Moment hierarchy for a Kitaev-type model in a field on a bond-depleted checkerboard lattice, K = (1, 1), h = 0.6

Spins 1/2 with Pauli matrices σ = (X, Y, Z) sit on an infinite checkerboard lattice with 1/2 of its bonds removed. Its 2D cell has four sites (A1 to A4), and A4(1,0) is A4 shifted by (1,0) cells. Each cell's six bonds form two symmetry classes:
class 1, K₁ = 1: x-bonds A1–A4, A2–A3 (making dimers)
class 2, K₂ = 1: y-bonds A1–A2, A3–A4(1,0); z-bonds A1–A2(−1,−1), A3–A4(0,1) (making chains)
H = Σ K σᵞᵢσᵞⱼ − h Σ (Xᵢ + Yᵢ + Zᵢ) counts each bond once, with h = 0.6. Here γ is the bond's own axis. Bound the ground-state energy per site, e.

Bounds and proved ranges are rounded outwards (lower ends down, upper ends up), and the levels in the term-by-term sum down. Gaps and percentages come from the printed numbers.

Let k₁, k₂ be the means of ⟨σᵞσᵞ⟩ over each class and m that of ⟨X + Y + Z⟩ over the sites. Then e = 0.5 k₁ + k₂ − 0.6 m. A symmetry that permutes the bonds' axes permutes X, Y and Z with them, by a rotation that includes time reversal if the permutation is odd. One bond is diagonal in Bell states, with levels −1, −1, 1, 1. X + Y + Z is ±√3. Term by term, e ≥ −(3/2) × 1 − 1.0393 = −2.5393.

Any state bounds e from above. These repeat a unit along the given cell vectors, perhaps with commuting or disjoint gates on top, so that interval arithmetic can evaluate them on the infinite lattice.
optimized unit | repeated by | e ≤
four unentangled spins | (1,0) (0,1) | −0.77 + 10⁻⁶
four spins with 6 commuting gates exp(−iθSᶻSᶻ), one a bond, in local axes | (1,0) (0,1) | −0.9068
one 16-site cluster | (2,0) (1,−2) | −0.9308
one 16-site cluster joined by four 4-site gates | (2,−2) (1,1) | −0.9464

The matrix ⟨P†Q⟩ over any list of operators is positive semidefinite in every state. A ground state averaged over symmetries keeps its energy, so entries can be equated under translations and 4 point operations. Optimizing over the remaining entries, or moments, is a semidefinite program, whose dual certificate is verified in interval arithmetic. The list is centred on A1, with 1 included, and reach is the sum of an operator's sites' distances from the centre, in bonds. For example, with A1, A4, A2, A2(−1,−1) as sites 0 to 3, the matrix's real part includes
P \ Q | X₀ | X₁ | iY₀ | iY₀Z₃ | iZ₀Y₂
X₀ | 1 | k₁ | −⟨Z₀⟩ | −k₂ | k₂
X₁ | k₁ | 1 | 0 | 0 | 0
iY₀ | −⟨Z₀⟩ | 0 | 1 | ⟨Z₃⟩ | 0
iY₀Z₃ | −k₂ | 0 | ⟨Z₃⟩ | 1 | 0
iZ₀Y₂ | k₂ | 0 | 0 | 0 | 1

rung | operators added (how many) | moments | e ≥ | relative gap to −0.9464 | uncertified k₁, k₂, m | seconds
1 | X, Y, Z to reach 1 (12); H's own bond strings to reach 1 (3) | 66 | −1.1117 | 17% | −0.43, −0.43, 0.77 | <0.1
2 | X, Y, Z to reach 2 (30); H's own bond strings to reach 5 (21) | 503 | −1.1046 | 17% | −0.46, −0.46, 0.70 | 0.1
3 | other Pauli strings on bonds to reach 1 (24) | 1139 | −1.0435 | 10% | −0.44, −0.44, 0.64 | 0.6
4 | X, Y, Z to reach 4 (126); H's own bond strings to reach 7 (45) | 4290 | −1.0422 | 10% | −0.44, −0.44, 0.64 | 20

Starting from rung 3's −1.0435, each group of operators is either dropped or extended by one shell, and the extensions' gains were used to choose rung 4:
operators | e ≥ if dropped | next reach (how many) | moments | e ≥ if extended
X, Y, Z | −1.2131 | 3 (66) | 2150 | −1.0429
H's own bond strings | −1.0618 | 7 (45) | 1728 | −1.0430
other Pauli strings on bonds | −1.1046 | not run | – | –
Dropping X, Y, Z costs most, 0.1696 or 175% of that rung's gap.

Rung 4 raises the −2.5393 found by hand to −1.0422, with a separate certificate that isn't printed. So −1.0422 ≤ e ≤ −0.9464, which is 0.1764 to 0.2722 below the unentangled state's −0.77. Diagonalizing 16 sites with periods (2,0) (0,2) gives an uncertified −0.9744. Minimizing and maximizing a mean under rung 3 and e ≤ −0.9464 bounds it too.
symmetry-averaged mean | rung 4, uncertified | best trial state | proved range
k₁ | −0.440 | −0.350 | −0.828 to 0.128
k₂ | −0.441 | −0.335 | −0.656 to −0.055
m | 0.636 | 0.728 | 0.156 to 1.193

At other values of h, rung 3 and a state with commuting gates, its repeating unit and angles chosen afresh for each row, give these bounds, beside the rung's uncertified means:
h | e ≥ | e ≤ | relative gap | k₁ | k₂ | m
0 | −0.8661 | −0.7204 | 20% | −0.58 | −0.58 | 0.00
0.2 | −0.8845 | −0.7384 | 20% | −0.56 | −0.56 | 0.19
0.4 | −0.9415 | −0.7921 | 19% | −0.52 | −0.52 | 0.39
0.8 | −1.2025 | −1.0930 | 10% | −0.29 | −0.29 | 0.96
1 | −1.4254 | −1.3545 | 5.2% | −0.10 | −0.10 | 1.27
1.4 | −2.0243 | −2.0003 | 1.2% | 0.16 | 0.16 | 1.62